Delsarte–Yudin and Cohn–Woo three-point bounds for 34 particles on the sphere S⁴ with the inverse-cube repulsion 1/r³

N = 34 classical particles lie on the unit sphere in ℝ⁵, and r is the chord between two. The energy E sums 1/r³ over all 561 pairs, and E₀ is its minimum.

Bounds are rounded outwards (lower ones down, upper ones up). The percentages that pairs and triples leave or close come from the printed bounds.

With t = x·y = 1 − r²/2, a pair has f(t) = 1/(2 − 2t)^(3/2). The zonal polynomials of S⁴ are P₁ = t, P₂ = (5t² − 1)/4, P₃ = (7t³ − 3t)/4, P₄ = (21t⁴ − 14t² + 1)/8, P₅ = (33t⁵ − 30t³ + 5t)/8, P₆ = (429t⁶ − 495t⁴ + 135t² − 5)/64, … By the addition theorem, each structure factor S_k = 1 + (1/17) Σ_pairs P_k(t) is a sum of squares. For h = Σ c_k P_k,
E = 578 c₀ − 17 h(1) + Σ_pairs (f − h) + 17 Σ_(k≥1) c_k S_k,
so E₀ ≥ 578 c₀ − 17 h(1) if h ≤ f and c₁, c₂, … ≥ 0.

Where should h touch f? The uniform moments are ⟨t^j⟩ = 0, 1/5, 0, 3/35, 0, 1/21, … If S₁ to S_m vanished, a particle's 33 partners would have Σ t^j = 34⟨t^j⟩ − 1 = −1, 29/5, −1, 67/35, −1, 13/21, … up to j = m. Rule m, the Gauss or Radau quadrature for these sums, puts w partners at each root t of a polynomial. As f's derivatives are nonnegative, its Hermite interpolant there is an h ≤ f. Each has c_k ≥ 0, and proves E₀ ≥ 17 Σ w f. The last column is the rule's own 1 + Σ w P_(m+1)(t), which no real configuration can make negative. All entries are calculated from the unrounded t and w.
m | polynomial | t (w) | f(t) | lower bound | S_(m+1)
1 | 33t + 1 | −1/33 (33) | 0.3381 | 189.6 | −7.2
2 | (t + 1)(20t − 3) | −1 (5.17), 3/20 (27.83) | 0.1250, 0.4512 | 224.4 | −7.1
3 | 35t² + 5t − 6 | −0.492 (14.88), 0.349 (18.12) | 0.1941, 0.6727 | 256.2 | −2.0
4 | (t + 1)(21t² − t − 3) | −1 (1.25), −0.355 (16.54), 0.403 (15.21) | 0.1250, 0.2242, 0.7655 | 263.62 | −0.76
5 | 49t³ + 35t² − 11t − 5 | −0.837 (2.79), −0.293 (15.84), 0.416 (14.38) | 0.1420, 0.2404, 0.7918 | 264.95 | 2.8
At m = 6, the rule has a root outside (−1, 1). Rule 5 has S₇ = 2.5, S₈ = −0.81, S₉ = 0.48, S₁₀ = 1.4, S₁₁ = 1.1. Imposing S_k ≥ 0 up to k = 20 gives 265.08.

For an explicit h of degree 5, round the nodes to −0.8, −0.8, −0.3, −0.3, 0.4, 0.4 (doubled where h is tangent). Calculated unrounded and shown to 6 decimals, f's divided differences are
order 0: 0.146402, 0.146402, 0.238528, 0.238528, 0.760726, 0.760726
order 1: 0.122001, 0.184253, 0.275225, 0.745996, 1.901814
order 2: 0.124503, 0.181944, 0.67253, 1.651169
order 3: 0.11488, 0.408822, 1.398055
order 4: 0.244952, 0.82436
order 5: 0.48284
h = 0.146402 + 0.122001(t + 0.8) + 0.124503(t + 0.8)² + 0.11488(t + 0.8)²(t + 0.3) + 0.244952(t + 0.8)²(t + 0.3)² + 0.48284(t + 0.8)²(t + 0.3)²(t − 0.4)
= 0.348727 + 0.505043t + 0.685284t² + 1.044875t³ + 1.114064t⁴ + 0.48284t⁵
= 0.581275 + 1.067809 P₁ + 1.142395 P₂ + 0.847898 P₃ + 0.424406 P₄ + 0.117052 P₅.
Here f − h = (t + 0.8)²(t + 0.3)²(t − 0.4)² f⁽⁶⁾(ξ)/720 ≥ 0, h(1) = 4.1808 and E₀ ≥ 264.9.

Could real particles follow rule 5? Call its shells A, B, C. The polynomials ℓ_a = Σ ℓ_ak P_k that are 1 on shell a and 0 on the others are 0.1146 − 0.18 P₁ + 1.1749 P₂, 0.3839 − 1.0924 P₁ − 2.0756 P₂, 0.5015 + 1.2723 P₁ + 0.9007 P₂. Sums of their products would be uniform averages, so a pair in shell c, at t, would carry 34 Σ ℓ_ak ℓ_bk P_k(t)/n_k − ℓ_a(1)δ_bc − ℓ_b(1)δ_ac triangles with the other sides a and b, where n_k = 1, 5, 14 counts harmonics. The table uses the unrounded t and ℓ, and takes each triangle on one of its sides.
ab on c | Gram determinant | count
AA on A | −2.273 | 0.14
AB on A | −0.897 | −0.542
AC on A | 0.009 | 2.19
BB on A | −0.016 | 4.763
BC on A | 0.245 | 11.615
CC on A | −0.335 | 0.57
BB on B | 0.692 | 6.708
BC on B | 0.727 | 7.289
CC on B | 0.467 | 5.041
CC on C | 0.625 | 7.712
The count is negative for AB on A. The count is positive, although a negative determinant forbids the triangle, for AA on A, BB on A and CC on A.

For three distinct particles x, y, z let u = x·y, v = x·z, p = y·z − uv and q = (1 − u²)(1 − v²). The zonal polynomials of the azimuths about x become Q₀ = 1, Q₁ = p, Q₂ = (4p² − q)/3, Q₃ = 2p³ − pq, Q₄ = (16p⁴ − 12p²q + q²)/5, Q₅ = (16p⁵ − 16p³q + 3pq²)/3, … Averaged over triples, M_k[i, j] = 32⟨u^i v^j Q_k⟩ + ⟨u^(i+j) (1 − u²)^k⟩ is positive semidefinite, by the same addition theorem, and the Gram determinant requires q ≥ p². A semidefinite program adds this up to total degree D, and interval arithmetic verifies its bound.
D | moments | nearest shells t (w) with w > 0.06, uncertified | lower bound | seconds
10 | 66 | …, −0.92 (1), −0.47 (8.2), −0.18 (9.6), 0.42 (13.7), 0.55 (0.1) | 265.42 | 0.96
12 | 101 | …, −0.51 (6.2), −0.25 (9.7), −0.01 (2.2), 0.42 (13), 0.52 (0.6) | 265.72 | 0.7
14 | 146 | …, −0.55 (3), −0.38 (7.9), −0.13 (6.7), 0.26 (1.4), 0.43 (12.6) | 265.83 | 10
16 | 203 | …, −0.45 (9.3), −0.23 (4.2), −0.03 (4.6), 0.37 (2.9), 0.44 (10.4) | 265.977 | 24

The best of 1000 numerical descents has, numerically, 6 kinds of site (8 + 8 + 8 + 4 + 4 + 2), with t from −1 to 0.554. Its verified energy gives 265.977 ≤ E₀ ≤ 266.918. Pairs alone leave 0.69% of the upper bound. Triples close 18.5% of that at D = 10, 34.8% at D = 12, 40.8% at D = 14 and 48.8% at D = 16, leaving 0.35%.

At D = 12 the gain over pairs (uncertified) falls to 86% without M₀, 17% without M₁, 51% without M₂ and 75% without M₃. It stays above 95% without any one of q ≥ p², M₄ and M₅. These tests don't cover the other constraints. At D = 16, S₁ to S₉ are 0, 0.00075, 0, 0.0015, 0.096, 3.3, 0.87, 0.99, 0.12 in the relaxed optimum (where 0 means under 10⁻⁴) and 0, 0.0026, 0, 0.037, 0, 3.7, 0, 1.5, 0 in the trial. On the trial, the certificate's slack comes from penalized triangles (35%), M₂ (22%), M₃ (18%), M₄ (14%) and smaller terms (11%). No pair's slack can exceed the gap, so interval bounds on it show that a ground state has every r ≥ 0.46.